Where Temple's bound loses for ¹Σ⁺, ³Σ⁺ and ³Π in Li₂H⁵⁺ (line with spacings R and 2R, R = 1 bohr)

Two electrons move in the continuum around fixed nuclei: Li(1), H and Li(2) lie on a line in that order, with spacings R and 2R, where R = 1. In atomic units Ĥ = h₁ + h₂ + 1/r₁₂, with h = −∇²/2 − 3/r_Li(1) − 1/r_H − 3/r_Li(2). Energies omit the nuclear repulsion, 3/1 + 3/2 + 9/3 = 7.5. The point group is C∞v, of whose rotations about the z axis only multiples of 45° are used to sort the states. In each of the sectors ¹Σ⁺ (totally symmetric), ³Σ⁺ and ³Π (transforming like x), the levels are E₀ ≤ E₁ ≤ …, with each multiplet counted once. How is a trial function's residual spread over kinetic energy, and what does weighting it gain?

Bounds are rounded outwards (lower ones and ρ down, upper ones up), and gaps and percentages come from the printed numbers. Gaps, w and w·m are rounded up, and shares of ‖r‖² down.

Certified lower bounds on the levels of h include −6.551 (1σ), −6.012 (2σ), −3.775 (3σ), −2.893 (1π) and −2.463 (2π). Their sums bound the levels of Ĥ, as the repulsion is positive. Bazley's projection, 1/r₁₂ ≥ (Q r₁₂ Q)⁻¹ with Q spanned by the pairs of 37 orbitals, restores part of it:

sector | some low configurations without repulsion | Bazley's E₀ ≥ | Bazley's E₁ ≥
¹Σ⁺ | (1σ)² −13.102, 1σ 2σ −12.563, (2σ)² −12.024 | −12.217 | −11.541
³Σ⁺ | 1σ 2σ −12.563, 1σ 3σ −10.326, 2σ 3σ −9.787 | −12.216 | −9.627
³Π | 1σ 1π −9.444, 1σ 2π −9.014, 2σ 1π −8.905 | −8.877 | −8.514

For a normalized ψ of K symmetrized correlated Gaussians, λ = ⟨Ĥ⟩ is an upper bound and r = (Ĥ − λ)ψ is the residual. If λ < ρ ≤ E₁, then (Ĥ − E₀)(Ĥ − ρ) ≥ 0, which gives Temple's E₀ ≥ λ − ‖r‖²/(ρ − λ). Even with half its kinetic energy, h is certified to stay above −13.1. So with T the electrons' kinetic energy and any s > 0, Ĥ + c ≥ (T + s)/2 for c = 26.2 + s/2. Dividing the product by Ĥ + c discounts the residual's short wavelengths, and gives the weighted bound E₀ ≥ λ − μ(ρ + c)/(ρ − λ) for a certified μ ≥ 2⟨r|(T + s)⁻¹|r⟩. Both norms are rounded up far enough to cover the rounding of λ.

Both norms come from m(t) = ⟨r|exp(−tT)|r⟩, in which kinetic energies above about 1/t are damped: ‖r‖² = m(0), and μ must be at least 2∫exp(−st)m(t)dt over t > 0. That integrand is convex, so trapezoids overestimate it, and any μ ≥ Σ w·m will do. The weight w is exp(−st) times the lengths of the intervals beside t, with 2/s for the unbounded one. Each sector's first table has m for several bases, and that sum for the largest, all rounded up. Its second compares some smaller bases' gaps with their error, estimated by the height δ of their λ above the best one.

¹Σ⁺ has ρ = −11.541, s = 5 and c = 28.7:

t | m, K = 16 | m, K = 64 | m, K = 256 | w | w·m
0 | 13.7 | 2.24 | 0.369 | 2.00×10⁻⁷ | 7.38×10⁻⁸
2×10⁻⁷ | not computed | not computed | 0.0467 | 1.00×10⁻⁶ | 4.67×10⁻⁸
1×10⁻⁶ | not computed | not computed | 0.0106 | 4.80×10⁻⁶ | 5.09×10⁻⁸
5×10⁻⁶ | not computed | 0.447 | 0.00337 | 1.90×10⁻⁵ | 6.41×10⁻⁸
2×10⁻⁵ | not computed | 0.164 | 0.00127 | 9.50×10⁻⁵ | 1.21×10⁻⁷
0.0001 | 4.36 | 0.0583 | 0.000444 | 0.000480 | 2.14×10⁻⁷
0.0005 | 1.10 | 0.0183 | 0.000151 | 0.00190 | 2.87×10⁻⁷
0.002 | 0.319 | 0.00604 | 5.59×10⁻⁵ | 0.00941 | 5.27×10⁻⁷
0.01 | 0.0746 | 0.00139 | 1.20×10⁻⁵ | 0.0457 | 5.49×10⁻⁷
0.05 | 0.0133 | 0.000212 | 1.50×10⁻⁶ | 0.148 | 2.22×10⁻⁷
0.2 | 0.00291 | 3.25×10⁻⁵ | 1.95×10⁻⁷ | 0.203 | 3.96×10⁻⁸

The sum is at most 2.20×10⁻⁶. With μ = 2.20×10⁻⁶ and λ = −12.2113920 the gap is 2.20×10⁻⁶·17.159/0.6703920 ≤ 0.0000564, against Temple's 0.369/0.6703920 ≤ 0.551. So E₀ ∈ [−12.2114484, −12.2113920].

K | λ | δ | ‖r‖² | μ | Temple gap/δ | weighted gap/δ
4 | −12.007 | 0.204 | 39.9 | 0.382 | 420 | 69
8 | −12.169 | 0.0424 | 22.5 | 0.0765 | 845 | 49
32 | −12.2102 | 0.00119 | 6.26 | 0.00258 | 7861 | 56

³Σ⁺ has ρ = −9.627, s = 5 and c = 28.7:

t | m, K = 16 | m, K = 64 | m, K = 256 | w | w·m
0 | 13.7 | 2.40 | 0.376 | 2.00×10⁻⁷ | 7.52×10⁻⁸
2×10⁻⁷ | not computed | not computed | 0.0447 | 1.00×10⁻⁶ | 4.47×10⁻⁸
1×10⁻⁶ | not computed | not computed | 0.00784 | 4.80×10⁻⁶ | 3.77×10⁻⁸
5×10⁻⁶ | not computed | 0.488 | 0.00170 | 1.90×10⁻⁵ | 3.23×10⁻⁸
2×10⁻⁵ | not computed | 0.140 | 0.000606 | 9.50×10⁻⁵ | 5.76×10⁻⁸
0.0001 | 4.31 | 0.0399 | 0.000228 | 0.000480 | 1.10×10⁻⁷
0.0005 | 1.08 | 0.0113 | 8.46×10⁻⁵ | 0.00190 | 1.61×10⁻⁷
0.002 | 0.314 | 0.00328 | 3.38×10⁻⁵ | 0.00941 | 3.19×10⁻⁷
0.01 | 0.0734 | 0.000729 | 7.85×10⁻⁶ | 0.0457 | 3.59×10⁻⁷
0.05 | 0.0128 | 0.000119 | 8.65×10⁻⁷ | 0.148 | 1.29×10⁻⁷
0.2 | 0.00254 | 1.53×10⁻⁵ | 9.61×10⁻⁸ | 0.203 | 1.96×10⁻⁸

The sum is at most 1.35×10⁻⁶. With μ = 1.35×10⁻⁶ and λ = −12.21053125 the gap is 1.35×10⁻⁶·19.073/2.58353125 ≤ 0.00000997, against Temple's 0.376/2.58353125 ≤ 0.146. So E₀ ∈ [−12.21054122, −12.21053125].

K | λ | δ | ‖r‖² | μ | Temple gap/δ | weighted gap/δ
1 | −10.839 | 1.37 | 46.5 | 1.93 | 28 | 22
2 | −11.391 | 0.820 | 46.4 | 1.25 | 32 | 16
4 | −12.007 | 0.204 | 39.9 | 0.381 | 82 | 15
8 | −12.169 | 0.0415 | 22.4 | 0.0763 | 212 | 14

³Π has ρ = −8.514, s = 10 and c = 31.2 (its Gaussians also reach ³Φ, which Bazley's bound puts above −7.761):

t | m, K = 16 | m, K = 64 | m, K = 256 | w | w·m
0 | 6.81 | 2.23 | 0.366 | 5.00×10⁻⁶ | 1.83×10⁻⁶
5×10⁻⁶ | not computed | not computed | 0.0274 | 2.00×10⁻⁵ | 5.48×10⁻⁷
2×10⁻⁵ | not computed | 0.443 | 0.0132 | 9.50×10⁻⁵ | 1.26×10⁻⁶
0.0001 | 2.37 | 0.124 | 0.00452 | 0.000480 | 2.17×10⁻⁶
0.0005 | 0.909 | 0.0451 | 0.00174 | 0.00190 | 3.31×10⁻⁶
0.002 | 0.396 | 0.0156 | 0.000770 | 0.00932 | 7.18×10⁻⁶
0.01 | 0.129 | 0.00408 | 0.000266 | 0.0435 | 1.16×10⁻⁵
0.05 | 0.0303 | 0.000828 | 5.76×10⁻⁵ | 0.116 | 6.69×10⁻⁶
0.2 | 0.00556 | 0.000129 | 7.59×10⁻⁶ | 0.0474 | 3.60×10⁻⁷

The sum is at most 3.50×10⁻⁵. With μ = 3.50×10⁻⁵ and λ = −8.86709 the gap is 3.50×10⁻⁵·22.686/0.35309 ≤ 0.00225, against Temple's 0.366/0.35309 ≤ 1.04. So E₀ ∈ [−8.86934, −8.86709].

K | λ | δ | ‖r‖² | μ | Temple gap/δ | weighted gap/δ
2 | −8.576 | 0.291 | 23.2 | 0.299 | 1286 | 376
4 | −8.739 | 0.128 | 16.5 | 0.109 | 573 | 86
8 | −8.818 | 0.0491 | 10.5 | 0.0569 | 703 | 86
16 | −8.856 | 0.0111 | 6.81 | 0.0166 | 1794 | 99

At most 2.72 m(t) of ‖r‖² can lie at kinetic energies T < 1/t, so the rest lies higher. That share is shown for the largest basis, using a lower bound on its ‖r‖². The table also gives the factors by which the error and the two norms fall as K grows, and the enclosure's width relative to the ionization energy (the ion's ground energy, from a separate trial function, less this level's upper bound: −6.547 + 12.211 = 5.664 for ¹Σ⁺, −6.547 + 12.210 = 5.663 for ³Σ⁺, −6.547 + 8.867 = 2.320 for ³Π).

sector | share of ‖r‖² | K | δ falls by | μ by | ‖r‖² by | width | seconds for the largest basis
¹Σ⁺ | 1 − 2.72·0.0106/0.368 ≥ 92% at T > 1000000 | 4 → 32 | 171 | 148 | 6.4 | 0.0010% | 42
³Σ⁺ | 1 − 2.72·0.00784/0.374 ≥ 94% at T > 1000000 | 2 → 8 | 20 | 16 | 2.1 | 0.00018% | 47
³Π | 1 − 2.72·0.0274/0.364 ≥ 79% at T > 200000 | 4 → 16 | 12 | 6.6 | 2.4 | 0.097% | 68